Density-matrix conditions for a ring of 8 sites in the Hubbard model

The eight sites have one orbital each, and the eight bonds are 1–2–…–8 and 1–8. The Hamiltonian is H = −t Σ hᵢⱼ + U Σ nᵢ↑nᵢ↓, where hᵢⱼ = Σσ (c†ᵢσ cⱼσ + h.c.) hops along a bond. Here t = 1 and U = 2, so energies are in units of t.

We bound E₀, the lowest energy of this finite lattice model with six electrons and any spin, by minimizing ⟨H⟩ under conditions that every two-electron density matrix obeys. The dual solutions are verified in interval arithmetic.

Bounds are rounded outwards (lower ones down, upper ones up). Gaps, gains and their percentages come from the printed numbers.

The one-electron levels are ±2, ±1.414 (twice) and 0 (twice), so six free electrons close a shell below a gap of 1.414. The best determinant found gives E₀ ≤ −7.4068 and a Lanczos vector of spin 0 over 3136 determinants gives E₀ ≤ −7.8263, a correlation energy of 0.4195.

Averaged over spin rotations and the 16 permutations of the sites that preserve H, the one- and two-electron density matrices have 100 distinct entries, which fix ⟨H⟩ and are tied by ⟨Σnᵢ⟩ = 6 and ⟨c†c(Σnᵢ − 6)⟩ = 0. Condition D asks for ⟨A†A⟩ ≥ 0 for every combination A of products cc, which gives blocks of 36 singlet and 28 triplet pairs. Alone, it lets all 15 electron pairs take the ground state of two electrons with the one-body terms divided by 5. That energy is at least −0.7494 for a singlet and −0.6829 for a triplet, so E₀ ≥ 15×(−0.7494) = −11.2410. This puts 5.15 electrons in one orbital.

Q does the same for c†c†, and G for c†c less a constant, with 64 charge and 64 spin operators. T1 and T2 ask for ⟨A†A + AA†⟩ ≥ 0 with A made of ccc or of c†cc, in which three-electron terms cancel; T2 has 512 spin-½ and 224 spin-3/2 operators. Symmetry splits the blocks further.

conditions | largest block | seconds | E₀ ≥ | gap/correlation energy
DQ | 12 | 0.05 | −8.490 | 158%
DG | 16 | 0.09 | −7.9073 | 19%
DQG | 16 | 0.1 | −7.8832 | 14%
DQG + T1 | 42 | 0.3 | −7.8535 | 6.5%
DQG + T2 terms within a bond | 16 | 0.2 | −7.8832 | 14%
DQG + T2 terms on any two sites | 44 | 0.2 | −7.8679 | 9.9%
DQG + T1 + T2 | 128 | 4.1 | −7.8308 | 1.1%

The optima found violate the missing conditions by these lowest eigenvalues, for A with a unit vector of coefficients over distinct products of spin orbitals.

optimum | Q (singlet, triplet) | G (charge, spin) | T1 (spin ½, 3/2) | T2 (spin ½, 3/2)
D | −1.8, −1.8 | −2.4, −10 | −2.0, −2.0 | −10, −10
DQ | imposed | −0.11, −0.15 | −0.050, −0.025 | −0.19, −0.16
DG | −0.051, ≥ 0 | imposed | −0.052, −0.011 | −0.063, −0.018
DQG | imposed | imposed | −0.0092, −0.0076 | −0.014, −0.011
DQG + T1 | imposed | imposed | imposed | −0.0062, −0.0077

A most violated T2 operator at the DQG optimum has 1%, 52% and 47% of its weight on one, two and three sites. Of the 0.0524 that T1 and T2 gain together, T1 alone brings 57% and T2 within bonds 0%. Taking one block out of DQG lowers its unrounded bound by 0.188 for G's spin block, 0.110 for D's singlets, 0.046 for G's charge block, 0.031 for D's triplets and 0.024 for Q's singlets, and by under 0.001 for Q's triplets. Some of the uncertified optimal moments compare with the symmetry-averaged trial state's as follows.

moment | DQ | DQG | all five | trial state
⟨n₁↑n₁↓⟩ | 0.039 | 0.083 | 0.090 | 0.091
⟨h₁₂⟩ | 1.138 | 1.151 | 1.159 | 1.160
⟨S₁·S₂⟩ | −0.275 | −0.180 | −0.175 | −0.175
natural occupation 2 | 1.912 | 1.925 | 1.939 | 1.943
natural occupation 3 | 1.912 | 1.925 | 1.939 | 1.943
natural occupation 4 | 0.049 | 0.049 | 0.042 | 0.040
natural occupation 5 | 0.049 | 0.049 | 0.042 | 0.040

As U varies, the first three rungs give these lower bounds.

U | best determinant | trial spin | E₀ ≤ | DQ | DG | DQG | last gap/correlation energy
−4 | −14.998 | 0 | −16.299 | −61.174 | −16.527 | −16.524 | 17%
1 | −8.531 | 0 | −8.641 | −8.894 | −8.660 | −8.655 | 13%
2 | −7.4068 | 0 | −7.8263 | −8.490 | −7.9073 | −7.8832 | 14%
4 | −5.347 | 0 | −6.672 | −8.075 | −7.000 | −6.913 | 18%
8 | −3.863 | 0 | −5.492 | −7.751 | −6.296 | −6.158 | 41%
16 | −3.527 | 0 | −4.658 | −7.548 | −5.894 | −5.741 | 96%